Extinction rate of a population with one-way infection and hopping

Each site of an infinite chain is empty (0) or holds a particle (1). Strings of adjacent sites change as follows:
1 → 0 at rate 1
10 → 11 at rate 1
10 → 01 and 01 → 10 at rate 0.25 each
Bound the gap α above the empty state: the supremum of the rates at which the mean particle number decays exponentially from every finite start.

Bounds are rounded outwards (lower ones down, upper ones up). The percentage width comes from the printed bounds.

Let [w] count the occurrences of a pattern w, with * for any site, and let a prime denote the expected rate of change. Empty sites can be eliminated, as in [10] = [1] − [11]. Then
[1]′ = −[11]
[11]′ = [1] − 3.5[11] + 1.5[1*1] − [111]
[1*1]′ = 1.5[11] − 3[1*1] − [111] + 1.5[1**1] − [11*1]
[111]′ = [11] + [1*1] − 5.5[111] + 1.25[1*11] + 0.25[11*1] − [1111]

Lower bounds. These equations need not close. It is enough to find a combination F, at least a multiple of the particle number, with F′ ≤ −γF in every finite configuration; then α ≥ γ.
- F = [1] has F′ = −[11]. On the configurations 1, 11, 101, 111, 1001, 1011, 1101, 1111, −F′/F is 0, 0.50, 0, 0.67, 0, 0.33, 0.33, 0.75. In general −F′ = [11] ≥ 0, which does not show decay.
- F = 3[1] − [11] = 2[1] + [01] has F′ = −[1] + 0.5[11] − 1.5[1*1] + [111]. On the configurations 1, 11, 101, 111, 1001, 1011, 1101, 1111, −F′/F is 0.33, 0.30, 0.58, 0.36, 0.33, 0.50, 0.50, 0.39. In general −F′ − 0.3F = 0.1[010] + 1.5[101] + 0.4[111] ≥ 0, so α ≥ 0.3.
- F = 30[1] − 11[11] − 5[1*1] + 3[111] = 17[1] + 8[01] + 5[001] + 2[011] has F′ = −11[1] + 4[11] + 1.5[1*1] − 0.5[111] − 7.5[1**1] + 3.75[1*11] + 5.75[11*1] − 3[1111]. On the configurations 1, 11, 101, 111, 1001, 1011, 1101, 1111, −F′/F is 0.37, 0.37, 0.37, 0.36, 0.49, 0.42, 0.40, 0.37. In general −F′ − 0.36F = 0.02[1] + 0.18[01] + 0.3[101] + 0.14[0110] + 7.5[1001] + 3.75[1011] + 1.75[1101] + 0.86[1111] ≥ 0, so α ≥ 0.36.

Upper bounds. Ending the process once its particles span more than 3 sites only speeds the decay. The shapes 1, 11, 101, 111 then have the generator G = [[−2,1,0,0], [2,−3.5,0.5,1], [2,0.5,−5,1], [0,2,1,−4.5]]. The vector f = (20, 24, 16, 17) has −Gf = (16, 19, 11, 12.5) ≤ 0.800f, so α ≤ 0.800. Widths 2, 4, 6, 9, 12 with f optimized give 1.15, 0.613, 0.466, 0.404, 0.3888 (the last in 4 s).

An F with F′ ≥ −γF likewise gives α ≤ γ. Linear programs over the patterns up to each length, verified in integers, give:
length | α ≥ | α ≤ | seconds
1 | none | 1.00 | 0.2
2 | 0.313 | 0.650 | 0.2
3 | 0.366 | 0.511 | 0.2
4 | 0.3791 | 0.453 | 0.2
5 | 0.3825 | 0.423 | 0.3
6 | 0.3836 | 0.407 | 0.5
8 | 0.3841 | 0.3924 | 5

So 0.3841 ≤ α ≤ 0.3888, a width of 1.2% of the upper bound. Of the lengths tried, 2 is the first to prove exponential extinction.